Classical Heisenberg spins on the rectangular lattice, with J₁, J₂, J₄, J₅ and J₆

The infinite rectangular lattice consists of the integer points (x, y), with metric R² = x² + 2y². Each site has a classical unit vector S in three dimensions, and H = Σ J Sᵢ·Sⱼ, counting each pair once, with couplings labelled by symmetry class.

class | R² | example | pairs per site
1 | 1 | (0,0) to (1,0) | 1
2 | 2 | (0,0) to (0,1) | 1
4 | 4 | (0,0) to (2,0) | 1
5 | 6 | (0,0) to (2,1) | 2
6 | 8 | (0,0) to (0,2) | 1

Bound the ground-state energy per site, E₀, for (J₁, J₂, J₄, J₅, J₆) = (6, −3, 6, 5, 2), (−20, −6, −8, 5, 4), (−3, 2, −1, 1, 1) and (−10, 10, 5, −7, 2).

Decimal bounds are rounded outwards (lower ones down, upper ones up). The field that saturates the spins is rounded up, and gaps come from the printed bounds.

The Luttinger–Tisza method relaxes |S| = 1 on every site to ⟨|S|²⟩ = 1 on average. The energy is then a quadratic form in Fourier modes, so E₀ ≥ min λ(k), where λ is Λ = ½ Σ J e^(ik·r), summed over the separations r. Here k·r = ux + vy.
Λ = J₁ cos u + J₂ cos v + J₄ cos 2u + 2J₅ cos 2u cos v + J₆ cos 2v

Symmetric points of the zone give:
k₁ = (0°, 0°): J₁ + J₂ + J₄ + 2J₅ + J₆
k₂ = (180°, 0°): J₂ + J₄ + 2J₅ + J₆ − J₁
k₃ = (0°, 180°): J₁ − J₂ + J₄ − 2J₅ + J₆
k₄ = (180°, 180°): J₄ + J₆ − J₁ − J₂ − 2J₅

For (6, −3, 6, 5, 2), in terms of each class's mean C = ⟨Sᵢ·Sⱼ⟩, the energy per site is E = 6C₁ − 3C₂ + 6C₄ + 10C₅ + 2C₆ ≥ −27. A squared sum of the spins a, b, c, … of a cluster is never negative, and averaging it over the cluster's symmetry images constrains these means. Brackets give the classes of its pairs. Elaborate squares can do better than simple ones, but are listed only where they match the best bound from λ.
On the straight row a (0,0), b (1,0), c (2,0) [ab, bc in class 1; ac in 4], L₁ = ⟨|a + b + c|²⟩ = 3 + 4C₁ + 2C₄ ≥ 0.
On the straight row a (0,0), b (0,1), c (0,2) [ab, bc in 2; ac in 6], ⟨|2b − a − c|²⟩ = 6 − 8C₂ + 2C₆, so L₂ = 3 − 4C₂ + C₆ ≥ 0.
On (0,0), (2,1), (0,2) [ab, bc in 5; ac in 6], ⟨|a + 2b + c|²⟩ = 6 + 8C₅ + 2C₆, so L₃ = 3 + 4C₅ + C₆ ≥ 0. So E + 37/2 = (3/2)L₁ + (3/4)L₂ + (5/4)L₃ + 3(1 + C₄) + 5(1 + C₅) ≥ 0.
In floating point, λ = 21, 9, 7, −5 at the symmetric points. A numerical search suggests the line k = (q, 0). Along it, with t = cos q, λ = 32t² + 6t − 17, which is least at t = −3/32, where it is −553/32. The least found is −17.2813, at k = (95.4°, 0°). A grid of N steps along each reciprocal period misses at most B(2π/N)²/8, where B sums bounds on Λ's second derivatives in those phases. With B = 91, the grids N = 8, 64, 8192 (refined only where needed, in interval arithmetic) have the least λ = −17, −17.2807, −17.2812, and so prove E₀ ≥ −24.1, −17.40, −17.2813.
Coplanar spins at azimuth k·r on the site at r, with k = (95.4°, 0°), all at polar angle 90° (as whenever none is given), have C = (−0.094108, 1, −0.982287, −0.982287, 1) and E ≤ −17.2812. So −17.2813 ≤ E₀ ≤ −17.2812. Relative to the size of the upper bound, the gaps were 56% (bonds), 7.1% (squares) and 0.00058% (Luttinger–Tisza, all from the grid and rounding). The lower bound used only ⟨|S|²⟩ = 1, so it holds for every mode. The uniform mode has eigenvalue 21, so at magnetization M, E ≥ −17.2813 + 38.2813M², and a field h ≥ 76.57, which adds −hM, saturates the spins.

For (−20, −6, −8, 5, 4), E = −20C₁ − 6C₂ − 8C₄ + 10C₅ + 4C₆ ≥ −48.
On the sites of L₃, L₄ = ⟨|2a + b + 2c|²⟩ = 9 + 8C₅ + 8C₆ ≥ 0.
On the rectangle a (0,0), b (2,0), c (0,1), d (2,1) [ac, bd in 2; ab, cd in 4; ad, bc in 5], ⟨|a − b − c + d|²⟩ = 4 − 4C₂ − 4C₄ + 4C₅, so L₅ = 1 − C₂ − C₄ + C₅ ≥ 0. So E + 65/2 = (1/2)L₄ + 6L₅ + 20(1 − C₁) + 2(1 − C₄) ≥ 0.
Here λ = −20, 20, −28, 12 at the symmetric points. A numerical search suggests the line k = (0, q). Along it, with t = cos q, λ = 8t² + 4t − 32, which is least at t = −1/4, where it is −65/2. The least found is −65/2, at k = (0°, 104.5°).
Coplanar spins with k = (0°, 104.5°) have C = (1, −0.2503800, 1, −0.2503800, −0.8746197) and E ≤ −32.4999. So −65/2 ≤ E₀ ≤ −32.4999. The gaps were 48% (bonds) and 0.00031% (squares, at the level of rounding).

For (−3, 2, −1, 1, 1), E = −3C₁ + 2C₂ − C₄ + 2C₅ + C₆ ≥ −9.
On the sites of L₂, ⟨|a + 2b + c|²⟩ = 6 + 8C₂ + 2C₆, so L₆ = 3 + 4C₂ + C₆ ≥ 0. So E + 7 = (1/2)L₃ + (1/2)L₆ + 3(1 − C₁) + (1 − C₄) ≥ 0.
Here λ = 1, 7, −7, −1 at the symmetric points. The least found is −7, at k₃.
Collinear spins with k = (0°, 180°) have C = (1, −1, 1, −1, 1) and E = −7. So E₀ = −7. The gaps were 29% (bonds) and 0 (squares).

For (−10, 10, 5, −7, 2), E = −10C₁ + 10C₂ + 5C₄ − 14C₅ + 2C₆ ≥ −41.
On a (0,−1), b (0,0), c (2,0), d (0,1) [ab, bd in 2; bc in 4; ac, cd in 5; ad in 6], ⟨|a + b − c + d|²⟩ = 4 + 4C₂ − 2C₄ − 4C₅ + 2C₆, so L₇ = 2 + 2C₂ − C₄ − 2C₅ + C₆ ≥ 0.
On the sites of L₁, L₈ = ⟨|a − b + c|²⟩ = 3 − 4C₁ + 2C₄ ≥ 0. So E + 59/2 = 2L₇ + (5/2)L₈ + 6(1 + C₂) + 2(1 + C₄) + 10(1 − C₅) ≥ 0.
Here λ = −7, 13, 1, 21 at the symmetric points. A numerical search suggests the line k = (q, 180°). Along it, with t = cos q, λ = 38t² − 10t − 27, which is least at t = 5/38, where it is −1051/38. The least found is −27.6579, at k = (82.4°, 180°). With B = 118, the grids N = 8, 64, 8192 have the least λ = −27, −27.6151, −27.6579, and so prove E₀ ≥ −36.1, −27.758, −27.6580.
Coplanar spins with k = (82.4°, 180°) have C = (0.132256, −1, −0.965016, 0.965016, 1) and E ≤ −27.6578. So −27.6580 ≤ E₀ ≤ −27.6578. The gaps were 48% (bonds), 6.7% (squares) and 0.00072% (Luttinger–Tisza, all from the grid and rounding).